Bound states of a network with eight attractive vertices and two leads

The wires are AD, AI, BC, FG, HI, JK of length 1; AB, CK, DE, EF, GH, GJ of length 2. Half-infinite leads start at D and K. A continuous ψ has the energy ∫ψ′² + Σαψ(vertex)², with α = −2 at A, G, H, I and J; α = −1 at B, E and F; α = 0 at K; α = 1 at C and D. Count the levels λ = −κ² below the continuum, and bound them.

Bounds on λ and κ are rounded outwards (lower ones down, upper ones up), and for the supersolution κ coth κℓ is rounded down and κ/sinh κℓ up. Percentages and factors come from the printed bounds, and are rounded up.

For given vertex values, named after the vertices, the least energy is approached with ψ linear on the wires and nearly constant on the leads:

A²/2 + B²/2 + 5C²/2 + 5D²/2 + F²/2 − H²/2 − J²/2 + 3K²/2 − AB − 2AD − 2AI − 2BC − CK − DE − EF − 2FG − GH − GJ − 2HI − 2JK
= (1/2)(B − A − 2C)² + (1/2)(C − 2A − K)² + (5/2)(D − 2A/5 − E/5)² − (1/10)(E + 2A + 5F)² + 3(F + A/3 − G/3)² − (1/2)(H + G + 2I)² + 2(I − A/2 + G/2)² − (17/6)(A − 5G/17 + 6K/17)² − (3/34)(G + 17J/3 + 10K/3)² + (7/3)(J + 2K/7)² + (15/7)K².

With four negative squares, there are exactly four negative levels.

Cutting every wire at its midpoint lowers all levels, and forcing ψ = 0 at a vertex's neighbours raises the lowest. Either way, each attractive vertex is left at the centre of a star, whose κ solves one equation.

vertex | cut star | pinned star
A | κ[2 tanh(κ/2) + tanh(κ)] = 2, κ ≤ 1.107 | unbound: Σ1/ℓ = 5/2 ≥ 2
B, F | κ[tanh(κ/2) + tanh(κ)] = 1, κ ≤ 0.888 | unbound: Σ1/ℓ = 3/2 ≥ 1
E | κ[2 tanh(κ)] = 1, κ ≤ 0.772 | unbound: Σ1/ℓ = 1 ≥ 1
G | κ[tanh(κ/2) + 2 tanh(κ)] = 2, κ ≤ 1.005 | unbound: Σ1/ℓ = 2 ≥ 2
H, J | κ[tanh(κ/2) + tanh(κ)] = 2, κ ≤ 1.362 | κ[coth(κ) + coth(2κ)] = 2, κ ≥ 0.742
I | κ[2 tanh(κ/2)] = 2, κ ≤ 1.544 | unbound: Σ1/ℓ = 2 ≥ 2

So −2.39 ≤ λ₁ ≤ −0.550.

For given vertex values, the least energy plus κ²∫ψ² is a quadratic form. Its matrix Q has the diagonal α + κ×(leads) + Σκ coth κℓ and the off-diagonals −κ/sinh κℓ. At κ = 1.3, (κ coth κℓ, κ/sinh κℓ) is (1.508, 0.766) for ℓ = 1; (1.314, 0.195) for ℓ = 2. Rounded down and applied to (19, 3, 1, 3, 1, 4, 7, 52, 54, 3, 1), Q gives

A: 2.330×19 − 0.195×3 − 0.766×(3 + 54) = 0.023
B: 1.822×3 − 0.195×19 − 0.766×1 = 0.995
C: 3.822×1 − 0.766×3 − 0.195×1 = 1.329
D: 5.122×3 − 0.766×19 − 0.195×1 = 0.617
E: 1.628×1 − 0.195×(3 + 4) = 0.263
F: 1.822×4 − 0.195×1 − 0.766×7 = 1.731
G: 2.136×7 − 0.766×4 − 0.195×(52 + 3) = 1.163
H: 0.822×52 − 0.195×7 − 0.766×54 = 0.015
I: 1.016×54 − 0.766×(19 + 52) = 0.478
J: 0.822×3 − 0.195×7 − 0.766×1 = 0.335
K: 4.122×1 − 0.195×1 − 0.766×3 = 1.629

Such a positive vector with no negative row (a supersolution) makes Q positive semidefinite, so λ₁ ≥ −1.69. In general Q has one negative pivot for each level below −κ². Take the pivots from A to K.

At κ = 1.296 they are 2.32, 1.80, 3.49, 4.86, 1.61, 1.79, 1.80, 0.795, 0.0032, 0.664, 3.19, and at 1.295 the negative one is I's −0.00095, so −1.6797 ≤ λ₁ ≤ −1.6770.
At κ = 0.983 they are 1.63, 1.28, 2.75, 3.84, 1.02, 1.25, 0.762, 0.222, −3.24, 0.224, 0.018, and at 0.982 the negative ones are I's −3.3 and K's −0.018, so −0.9663 ≤ λ₂ ≤ −0.9643.
At κ = 0.73 they are 1.16, 0.874, 2.02, 2.85, 0.581, 0.764, −0.301, 0.411, −2.42, 0.339, 0.050, and at 0.729 the negative ones are G's −0.31, I's −2.5 and K's −0.0031, so −0.5329 ≤ λ₃ ≤ −0.5314.
At κ = 0.565 they are 0.905, 0.617, 1.34, 1.75, 0.299, 0.245, −3.18, −0.147, 0.105, −0.129, 5.02, and at 0.564 the negative ones are G's −3.3, H's −0.15, I's −0.027 and J's −0.11, so −0.3193 ≤ λ₄ ≤ −0.3180.

Against those upper bounds, κ² of the deepest cut stars overstates the binding energies by at most 43%, 93%, a factor of 3.5 and a factor of 3.9, and the supersolution, with κ set just above the numerical ground state's, overstates the first by at most 0.78%.

With R the inverse of the zero-energy form's matrix, changing one α by −1/Rᵥᵥ makes that form singular, and a level passes through zero.

vertex | α | Rᵥᵥ | the count becomes
A | −2 | 1/5 | 5 for α < −7
B | −1 | 133/15 | 5 for α < −148/133 ≈ −1.11
C | 1 | 5/3 | 5 for α < 2/5
D | 1 | 7/15 | 5 for α < −8/7 ≈ −1.14
E | −1 | 157/15 | 5 for α < −172/157 ≈ −1.10
F | −1 | 7/15 | 5 for α < −22/7 ≈ −3.14
G | −2 | 19/5 | 5 for α < −43/19 ≈ −2.26
H | −2 | 1/5 | 5 for α < −7
I | −2 | 4/5 | 5 for α < −13/4
J | −2 | 7/15 | 5 for α < −29/7 ≈ −4.14
K | 0 | 7/15 | 5 for α < −15/7 ≈ −2.14